Consistent marginals for the spin-(1, ½) Ising bond-alternating chain with a field along z

Each cell n ∈ ℤ has spins aₙ and bₙ of lengths 1 and ½ (ħ = 1), and

H = Σₙ [aˣₙbˣₙ + 0.5 bˣₙaˣₙ₊₁ − 0.75 (aᶻₙ + bᶻₙ)].

Bound the ground-state energy per cell, e, by requiring a cluster's density matrix to look translation invariant.

Gaps and percentages come from the printed, rounded numbers, unless stated otherwise.

On the consecutive sites a₁, b₁, a₂, sharing each term equally among its copies gives

K = aˣ₁bˣ₁ + (1/2) bˣ₁aˣ₂ − (3/8) (aᶻ₁ + aᶻ₂) − (3/4) bᶻ₁,

whose translates add up to H. The sectors of K begin at −1.2779 for even parity of the number of steps down from all spins up and −1.119 for odd. So e ≥ −1.2779 (bounds are verified and rounded outwards). Averaged over translations, the true state has the same reduced density matrix (marginal) on a₁ and a₂, and minimizing ⟨K⟩ under that condition raises the bound to −1.2662. To see what matters, each row below requires one more operator to have the same mean on all its copies in the cluster. Each was picked for its gain and simplicity, from up to 13 tried at that step.

operator | copies' means in the previous optimal density matrix | e ≥ | part of the full gain so far
aᶻₙ | 0.85, 0.94 | −1.2675 | 89%
(aᶻₙ)² | 0.907, 0.923 | −1.2663 | 99%

The multipliers of these conditions add terms that cancel between translates. Rounded, they give the certificate

K′ = aˣ₁bˣ₁ + 0.5 bˣ₁aˣ₂ − 0.5 aᶻ₁ − 0.25 aᶻ₂ − 0.75 bᶻ₁ − 0.2 (aᶻ₁)² + 0.2 (aᶻ₂)².

The sectors of K′ begin at −1.2663 for even parity and −1.247 for odd. So e ≥ −1.2663. The full −1.2662 uses all the conditions, in a separate certificate.

On a₁…b₂, equal shares give −1.2681, and equal marginals on a₁b₁ and a₂b₂ give −1.2514.

operator | copies' means in the previous optimal density matrix | e ≥ | part of the full gain so far | lost if only this row is dropped (from unrounded values)
aᶻₙ | 0.92, 0.83 | −1.2620 | 37% | 56%
bᶻₙ | 0.363, 0.438 | −1.2527 | 92% | 62%
(aˣₙ)² | 0.661, 0.623 | −1.2514 | 100% | 8%

Rounded, the multipliers of these conditions give

K″ = 0.5 aˣ₁bˣ₁ + 0.5 aˣ₂bˣ₂ + 0.5 bˣ₁aˣ₂ − 0.1 aᶻ₁ − 0.65 aᶻ₂ − 0.6 bᶻ₁ − 0.15 bᶻ₂ + 0.05 (aˣ₁)² − 0.05 (aˣ₂)².

The sectors of K″ begin at −1.25165 for even parity and −1.201 for odd. So e ≥ −1.2517. The last row's −1.2514 uses the multipliers before rounding, in a separate certificate.

Matrix-product states of bond dimension χ give e ≤ −1.2397 (χ = 2) and −1.2400 (χ = 4 to 32). The best product state found has −1.1859, so the correlation energy is about 0.0541. The table's three lower bounds impose no condition, equal means for the terms of H, and equal marginals. The gap from the third to −1.2400 is given relative to the correlation energy.

best cluster tried of each length | states | no condition | terms of H | marginals | gap | time
a₁b₁a₂ | 18 | −1.2779 | −1.2675 | −1.2662 | 48% | 0.03 s
a₁…b₂ | 36 | −1.2681 | −1.2521 | −1.2514 | 21% | 0.04 s
a₁…a₃ | 108 | −1.266 | −1.2467 | −1.2449 | 9.1% | 0.1 s
a₁…b₃ | 216 | −1.256 | −1.2437 | −1.2433 | 6.1% | 0.4 s
b₁…b₄ | 432 | −1.257 | −1.2419 | −1.2417 | 3.1% | 4 s

Hence −1.2417 ≤ e ≤ −1.2400. The lower bound comes from the marginals on b₁…b₄, by a separate certificate that is not printed. On b₁…b₄, operators outside H close 11% of the gap left at −1.2419.

uncertified mean | optimum on 3 spins | on 7 | trial state
aˣₙbˣₙ | −0.207 | −0.196 | −0.191
bˣₙaˣₙ₊₁ | −0.206 | −0.142 | −0.131
aᶻₙ | 0.896 | 0.892 | 0.899
bᶻₙ | 0.379 | 0.407 | 0.413
(aᶻₙ)² | 0.912 | 0.905 | 0.912

The optimum has entropy under 0.01 bits on a₁b₁a₂ but 0.43 on a₁, a drop that no translation-invariant state can have. On b₁…b₄ the drop is 0.33 bits.

With coefficient g on O = aᶻₙ + bᶻₙ, equal marginals within a₁…b₃ and freshly optimized trial states with χ ≤ 16 give:

g | e ≥ | e ≤ | product state | gap | ⟨O⟩ at the optimum | in the trial state
−0.375 | −0.86701 | −0.86648 | −0.86433 | 25% | 0.632 | 0.621
−0.75 | −1.2433 | −1.2400 | −1.1859 | 6.1% | 1.292 | 1.312
−1.125 | −1.76028 | −1.75986 | −1.68750 | 0.58% | 1.428 | 1.430
−1.5 | −2.303373 | −2.303281 | −2.250000 | 0.17% | 1.463 | 1.463
−2.25 | −3.410082 | −3.410070 | −3.375000 | 0.034% | 1.484 | 1.484